Finite-size gap criteria for a 4-state chain with a matrix-product ground state

On an infinite chain with the states |0⟩, |1⟩, |2⟩, |3⟩, Ω has amplitudes ⋯A(s₁)A(s₂)⋯, where
A(0) = [[2,1], [0,−2]]
A(1) = [[3,2], [−2,0]]
A(2) = [[2,1], [0,3]]
A(3) = [[0,0], [1,0]]
In H = Σhᵢ, each h projects 2 adjacent sites on the kernel of their density matrix in Ω. Bound the bulk gap Δ.

All bounds are rounded outwards (lower ones down, upper ones up). The percentage width comes from the printed bounds.

The entries of A(s₁)A(s₂) give the 2-site states that occur in Ω:
(1,1): 4|00⟩ + 4|01⟩ + 4|02⟩ + |03⟩ + 6|10⟩ + 5|11⟩ + 6|12⟩ + 2|13⟩ + 4|20⟩ + 4|21⟩ + 4|22⟩ + |23⟩
(1,2): 4|01⟩ + 5|02⟩ − |10⟩ + 6|11⟩ + 9|12⟩ + 4|21⟩ + 5|22⟩
(2,1): 4|01⟩ − 2|03⟩ − 4|10⟩ − 6|11⟩ − 4|12⟩ − 6|21⟩ + 3|23⟩ + 2|30⟩ + 3|31⟩ + 2|32⟩
(2,2): 4|00⟩ − 6|02⟩ − 2|10⟩ − 4|11⟩ − 2|12⟩ − 6|20⟩ + 9|22⟩ + |30⟩ + 2|31⟩ + |32⟩
They span 4 of 16 dimensions. Products of length 1 span all 2×2 matrices and 2 sites have exactly 4 zero-energy states. So on any longer stretch those differ only by their end indices, and Ω is the infinite chain's only one. The range of h is the orthogonal complement, spanned by these vectors:
|33⟩
|30⟩ − |32⟩; |03⟩ − |13⟩ + |23⟩ − |30⟩ + |31⟩ − |32⟩; |01⟩ − |02⟩ + |03⟩ − |10⟩ + |13⟩ + |20⟩ − |23⟩ − |31⟩; |02⟩ + |03⟩ + |10⟩ − |13⟩ − |20⟩ − |21⟩ − |23⟩ + |31⟩; |02⟩ − |03⟩ − |12⟩ + |13⟩ − |20⟩ + |21⟩ + |23⟩ − |31⟩; |10⟩ + |12⟩ − |20⟩ − 2|21⟩ − |30⟩ − |32⟩; |00⟩ − |01⟩ + |02⟩ − |11⟩ + |12⟩ − |21⟩ − |23⟩ − |30⟩ + |31⟩ − |32⟩; |00⟩ + |01⟩ − |03⟩ + |11⟩ − |12⟩ − |13⟩ − |20⟩ + |21⟩ − |22⟩ + |30⟩; |00⟩ − |01⟩ + |12⟩ − |20⟩ − |22⟩ + 2|23⟩ + |30⟩; |00⟩ − |01⟩ + |02⟩ + |03⟩ − |10⟩ + |11⟩ − |12⟩ − |13⟩ + |20⟩ − |21⟩ + |22⟩ − |30⟩; |00⟩ + |01⟩ + |03⟩ − 2|11⟩ + |12⟩ − 2|13⟩ + |21⟩ − |22⟩ − |23⟩ + |30⟩ − |31⟩

H² is H plus anticommutators, and only those of overlapping terms can be negative. Projectors obey {h₁,h₂} ≥ −c(h₁ + h₂), where c² is the largest eigenvalue x < 1 of h₁h₂. Its distinct blocks with such an x above 0:
On the 63 states connected to |000⟩ h₁ and h₂ have ranks 47 and 47; x = 0.782
So c ≤ 0.885: H² ≥ (1 − 2c)H has coefficient −0.77 and fails.

Finite-size criteria. Let εₘ be the least nonzero level of m consecutive terms. Here ε₄ ≥ 0.0853, so for weights wⱼ the translates of (Σwⱼhⱼ)² sum to at least ε₄(Σwⱼ)²H/4, by Cauchy–Schwarz. That sum counts the products of terms n apart with weight qₙ = Σwⱼwⱼ₊ₙ. Compared with q₁H², it lacks only products of commuting terms, which are ≥ 0, and h² = h bounds its excess.
Knabe's flat weights: w = (1, 1, 1, 1), q = (4, 3, 2, 1), so 3H² + H ≥ (4²/4)·0.0853H, which is empty unless ε₄ > 1/4.
Gosset and Mozgunov's j(m + 1 − j): w = (2, 3, 3, 2), q = (26, 21, 12, 4), so 21H² + 5H ≥ (10²/4)·0.0853H, which is empty unless ε₄ > 1/5.

The transfer map E(X) = ΣA(s)XA(s)ᵀ is [[17,10,10,6], [−6,2,−4,1], [−6,−4,2,1], [5,0,0,13]] on X₁₁,X₁₂,X₂₁,X₂₂. From (x − 6)(x − 18)(x² − 10x + 71) = 0 its top eigenvalue is λ = 18, with left eigenvector L = [[10,5], [5,14]] and right R = [[4,−1], [−1,4]]. The next in modulus is 8.43e^(±0.30πi), so the correlation length is 1.32.

One site has density matrix [[344,74,−166,63], [74,424,339,−62], [−166,339,724,−7], [63,−62,−7,56]]/1548. A single mode Σₓe^(ikx)(Oₓ − ⟨O⟩)Ω is orthogonal to Ω, so Δ is at most its energy f/S, where f and S are the Fourier sums over all x of ⟨O₀†HOₓ⟩ and of the connected Cₓ = ⟨O₀†Oₓ⟩. Cₓ and S come from unrounded values. The 9 best distinct bounds from the |s⟩⟨t|, with k the best multiple of π/2 or π/3 for each O:
O | ⟨O⟩ | C₀, C₁, C₂ | f | k | S | Δ ≤
|0⟩⟨1| | 37/774 | 0.272, −0.00386, −0.0119 | 0.2598 − 0.04743 cos k | π/3 | 0.2945 | 0.802
|0⟩⟨2| | −83/774 | 0.456, 0.0637, 0.0171 | 0.455 + 0.00146 cos k | 0 | 0.587 | 0.778
|0⟩⟨3| | 7/172 | 0.0345, −0.00743, −0.000755 | 0.03571 − 0.01990 cos k | 0 | 0.02039 | 0.776
|1⟩⟨0| | 37/774 | 0.220, −0.00386, −0.0119 | 0.2167 − 0.03686 cos k | π/3 | 0.2428 | 0.817
|1⟩⟨2| | 113/516 | 0.420, 0.0298, 0.0140 | 0.478 − 0.0321 cos k | 0 | 0.522 | 0.855
|1⟩⟨3| | −31/774 | 0.0346, 0.00198, −0.00271 | 0.03292 − 0.01276 cos k | π/3 | 0.04368 | 0.608
|2⟩⟨0| | −83/774 | 0.211, 0.0637, 0.0171 | 0.1965 + 0.01104 cos k | 0 | 0.3416 | 0.608
|2⟩⟨1| | 113/516 | 0.226, 0.0298, 0.0140 | 0.2714 − 0.005378 cos k | 0 | 0.3282 | 0.811
|2⟩⟨3| | −7/1548 | 0.0362, 0.0118, 0.00205 | 0.0366 + 0.00839 cos k | 0 | 0.0620 | 0.726
Optimizing a plane wave of one tensor B that replaces the A's on 1, 2, 3, 4 sites (12, 48, 192, 768 parameters, 3 s) gives Δ ≤ 0.0989, 0.0951, 0.0938, 0.0933 at k = 13π/48.

The lower bounds from each length follow, but no length makes a finite-size criterion positive. A semidefinite program also finds a γ for which H² − γH splits into positive m-term pieces and positive distant products, so Δ ≥ γ.
m | largest matrix | εₘ ≥ | unknowns in the program | γ | seconds
2 | 63 | 0.1155 | 67 | fails (≈ −0.014) | 0.05
3 | 255 | 0.0892 | 1771 | 0.0588 | 5
4 | 1023 | 0.0853 | – | not run | 1

So 0.0588 ≤ Δ ≤ 0.0933, a width of 37% of the upper bound.

Multiplying A(3) by t and rebuilding h gives these brackets, from γ on 3 terms and B on 3 sites:
t | correlation length | Δ
1/3 | 1.39 | 0.0375 to 0.0687
1/2 | 1.38 | 0.0411 to 0.0730
1 | 1.32 | 0.0588 to 0.0938
2 | 1.16 | 0.116 to 0.154
3 | 1.04 | 0.178 to 0.211